Completing the square for He₂H₂⁵⁺ as a kite

Nuclei 1,2 (charge 1) are at height z = 0, 0.4 from the z axis, at azimuths 0° and 180°; nucleus 3 (charge 2) is at (0,0,1.12); nucleus 4 (charge 2) is at (0,0,−0.8). They are held fixed. An electron in ℝ³, at distances r₁, …, r₄ from them, has H = −½Δ − 1/r₁ − 1/r₂ − 2/r₃ − 2/r₄ in atomic units. We bound its ground energy E from below by an inequality that holds point by point.

Bounds are rounded outwards (lower ones down, upper ones up), and the proved floor on W also leaves a small margin. Gaps, and the percentages of them closed, come from the printed numbers.

For any real vector field F, ‖∇ψ + Fψ‖² ≥ 0 shows that E is at least the infimum of W = V + ½div F − ½|F|², V being H's potential. With unit vectors uᵢ pointing away from the nuclei, div uᵢ = 2/rᵢ. So F = u₁ + u₂ + 2u₃ + 2u₄ cancels V exactly, but reaches |F| = 6 far away and proves only E ≥ −18.

The point group C₂v makes the sites within {1,2} equivalent. The distances are
site | to 1 | to 2 | to 3 | to 4
1 | 0 | 0.8 | 1.19 | 0.894
3 | 1.19 | 1.19 | 0 | 1.92
4 | 0.894 | 0.894 | 1.92 | 0

Keep those cusps but let F = Σ fᵢuᵢ weaken with tᵢ = rᵢ/(rᵢ + 1). Then V + ½div F = Σ [(fᵢ − Zᵢ)/rᵢ + ½uᵢ·∇fᵢ], Zᵢ being the charges. Tuning the coefficients, and then searching among round ones nearby, gives
f₁ = 1 − 3.5t₁ − 3t₁² + 3.5t₁t₃ + 3.5t₁t₄,
f₃ = 2 − t₃ − 4t₃² + 2t₃(t₁+t₂) − t₃t₄,
f₄ = 2 − t₄ − 4.5t₄² + 2.5t₄(t₁+t₂) − t₄t₃,
and the others by symmetry. Far away every t is 1, so Σ fᵢ = 2×1.5 + 0 + 0.5 = 3.5 and W = −6.125. At some nearer points, in floating point, with W from the two rounded columns before it:
point | all tᵢ | all fᵢ | V + ½div F | ½F² | W
centroid | 0.29 0.29 0.51 0.47 | 0.73 0.73 0.80 0.99 | −5.545 | 0.109 | −5.654
midway 1–2 | 0.29 0.29 0.53 0.44 | 0.73 0.73 0.72 1.07 | −5.595 | 0.059 | −5.654
midway 1–4 | 0.31 0.42 0.61 0.31 | 0.62 0.35 0.62 1.64 | −5.274 | 0.345 | −5.619
midway 1–3 | 0.37 0.45 0.37 0.58 | 0.52 0.31 1.47 0.89 | −5.032 | 0.250 | −5.282
midway 3–4 | 0.30 0.30 0.49 0.49 | 0.71 0.71 0.90 0.93 | −5.488 | 0.153 | −5.641
At a nucleus W stays finite, but can depend on the direction of approach: −5.42 ± 0.55 at 1, −4.89 ± 1.12 at 3 and −5.28 ± 0.28 at 4. The lowest value that a search finds is −6.136, at the distances 0.90, 0.90, 1.9, 0.40 from the nuclei. Points prove nothing between them, so interval arithmetic covers space, up to symmetry, with about 40000 boxes, and proves W ≥ −6.15 in all of them and beyond. Hence E ≥ −6.15.

W is concave in the coefficients, so tuning them is a convex problem. The proved floors below come from unrounded coefficients, tuned with a penalty on their size and a margin far away to spare boxes; the last column is the optimum without those, on sample points and uncertified. If ten million boxes give no proof, the penalty is raised, and the table counts only the last try. Gaps are measured from the top of −5.7573 ≤ E ≤ −5.7507, which 15 Sturmian shells give in 1.8 s.
terms in fᵢ | coefficients | E ≥ | gap/(−E) | boxes | time | optimum
tᵢ | 3 | −8.8 | 53% | 5000 | 0.5 s | −8.76
up to tᵢ² | 6 | −7.51 | 31% | 9000 | 0.4 s | −7.45
up to tᵢ⁴ | 12 | −6.74 | 17% | 300000 | 1.2 s | −6.67
up to tᵢ², tᵢtⱼ | 13 | −5.95 | 3.5% | 400000 | 2.5 s | −5.93
up to tᵢ³, tᵢtⱼ | 16 | −5.836 | 1.5% | 4000000 | 15 s | −5.835
up to tᵢ⁴, tᵢtⱼ, tᵢ²tⱼ, tᵢtⱼ² | 33 | −5.799 | 0.84% | 2000000 | 9.0 s | −5.777

From the optimum −7.45, two more powers of tᵢ close 46% of the gap, and the products tᵢtⱼ instead close 89%. Leaving out one product and its symmetric partners lowers the optimum −5.93 to −6.13 for t₁t₃ (1.19 apart), −6.11 for t₁t₄ (0.894 apart) and −6.06 for t₃t₄ (1.92 apart), but widens the fourth row's optimal gap by under a fifth for t₁t₂ (0.8 apart).